A waveguide of width 3 with two bulges

x | 0 | 3 | 9 | 12 | 18 | 19 | 22 | 26 | 28 | 32
ceiling | 3 | 6 | 2 | 2 | 6 | 4 | 2 | 1 | 0 | −3
floor | 0 | 1 | 0 | 0 | 1 | −1 | −3 | −4 | −5 | −6

Two hard walls run straight between these heights, and level beyond them. Bound the eigenvalues λₙ of −∇² below the continuum.

Bounds are rounded outwards (lower ones down, upper ones up), and all levels with the potential V are rounded down. Gaps and percentages come from the printed numbers.

The continuum's edge is π²/9 = 1.096623. A cross-section of width w costs at least V = π²/w², so the lowest level of −f″ + Vf is a lower bound. Trial states f(x) times the local transverse ground state instead see W = V + (π²(a² + ab + b²)/3 + (a − b)²/4)/w², where a and b are the floor's and ceiling's slopes. So every level of −f″ + Wf is an upper bound (Born–Huang).

x | w | a, b | Ww²
0 to 3 | 3 to 5 | 1/3, 1 | 40π²/27 + 1/9 = 14.73
3 to 9 | 5 to 2 | −1/6, −2/3 | 43π²/36 + 1/16 = 11.85
9 to 12 | 2 | 0, 0 | π² = 9.870
12 to 18 | 2 to 5 | 1/6, 2/3 | 43π²/36 + 1/16 = 11.85
18 to 19 | 5 | −2, −2 | 5π² = 49.35
19 to 22 | 5 | −2/3, −2/3 | 13π²/9 = 14.26
22 to 26 | 5 | −1/4, −1/4 | 17π²/16 = 10.49
26 to 28 | 5 | −1/2, −1/2 | 5π²/4 = 12.34
28 to 32 | 5 to 3 | −1/4, −3/4 | 61π²/48 + 1/16 = 12.61

At the energy edge − κ², the solution that decays on the left starts with f′/f = κ. By Sturm, a level lies lower exactly if f has a node or ends with f′/f < −κ. In unit steps, integrate with each step's least V at κ = 0.82, and with its largest W at κ = 0.75. The integration carries unrounded values.

to x | w there | least V | f′/f | largest W | f′/f
1 | 11/3 | 0.734 | 0.631 | 1.637 | 1.008
2 | 13/3 | 0.526 | 0.453 | 1.096 | 0.800
3 | 5 | 0.395 | 0.290 | 0.785 | 0.593
4 | 9/2 | 0.395 | 0.202 | 0.585 | 0.406
5 | 4 | 0.487 | 0.220 | 0.741 | 0.434
6 | 7/2 | 0.617 | 0.332 | 0.967 | 0.590
7 | 3 | 0.806 | 0.518 | 1.317 | 0.826
8 | 5/2 | 1.097 | 0.751 | 1.896 | 1.129
9 | 2 | 1.579 | 1.031 | 2.963 | 1.537
10 | 2 | 2.467 | 1.403 | 2.467 | 1.399
11 | 2 | 2.467 | 1.428 | 2.467 | 1.391
12 | 2 | 2.467 | 1.429 | 2.467 | 1.390
13 | 5/2 | 1.579 | 1.111 | 2.963 | 1.551
14 | 3 | 1.097 | 0.869 | 1.896 | 1.199
15 | 7/2 | 0.806 | 0.682 | 1.317 | 0.931
16 | 4 | 0.617 | 0.526 | 0.967 | 0.722
17 | 9/2 | 0.487 | 0.388 | 0.741 | 0.546
18 | 5 | 0.395 | 0.257 | 0.585 | 0.388
19 | 5 | 0.395 | 0.181 | 1.974 | 1.094
20 | 5 | 0.395 | 0.128 | 0.570 | 0.543
21 | 5 | 0.395 | 0.087 | 0.570 | 0.377
22 | 5 | 0.395 | 0.052 | 0.570 | 0.300
23 | 5 | 0.395 | 0.022 | 0.419 | 0.138
24 | 5 | 0.395 | −0.008 | 0.419 | 0.016
25 | 5 | 0.395 | −0.038 | 0.419 | −0.101
26 | 5 | 0.395 | −0.071 | 0.419 | −0.246
27 | 5 | 0.395 | −0.108 | 0.493 | −0.383
28 | 5 | 0.395 | −0.154 | 0.493 | −0.694
29 | 9/2 | 0.395 | −0.218 | 0.622 | −1.865
30 | 4 | 0.487 | −0.199 | 0.788 | node
31 | 7/2 | 0.617 | −0.022 | 1.029 | –
32 | 3 | 0.806 | 0.324 | 1.401 | –

The first ends above −0.82 with no node, so no level is below 0.4242. The second has a node, so λ₁ ≤ 0.5342. These and finer steps give these levels, where with V only the first is a bound:

step | levels with V | with W
1 | 0.4294, 0.5299, 0.6034, 0.6851, 0.8749, 1.0033, 1.0690 | 0.5252, 0.7623, 0.9434, 1.0087
1/4 | 0.4328, 0.5422, 0.6485, 0.7085, 0.9073, 1.0639, 1.09539 | 0.5220, 0.7466, 0.8560, 0.9687, 1.0729
1/32 | 0.4338, 0.5461, 0.6639, 0.7159, 0.9174, 1.0801 | 0.5211, 0.7423, 0.8346, 0.9569, 1.0579

Cutting off a lead 1.5 widths down with a Robin wall of coefficient κ leaves a tail that costs at least its threshold minus κ². So λₙ is at least the smaller of that and the cut region's n-th level, which finite elements bound by Lehmann–Goerisch. The same functions, with tails that decay at the rate κ, give upper bounds. Binding is the edge minus the upper bound.

n | κ | lower | upper | binding/edge | gap/binding
1 | 0.7636 | 0.513346 | 0.513347 | 53.2% | 0.00017%
2 | 0.6233 | 0.708028 | 0.708033 | 35.4% | 0.0013%
3 | 0.5678 | 0.774129 | 0.774134 | 29.4% | 0.0016%
4 | 0.5081 | 0.838380 | 0.838391 | 23.5% | 0.0043%
5 | 0.3609 | 0.966322 | 0.966324 | 11.9% | 0.0015%

Neumann cuts at x = 0 and 32 leave level 6 at or above 1.160, so exactly five levels lie below the edge. Of the binding energies of the first five, in steps of 1/32, V gives 114%, 142%, 134%, 147% and 138%, and W gives 99%, 91%, 81%, 54% and 30%. The stepped V also has one spurious level.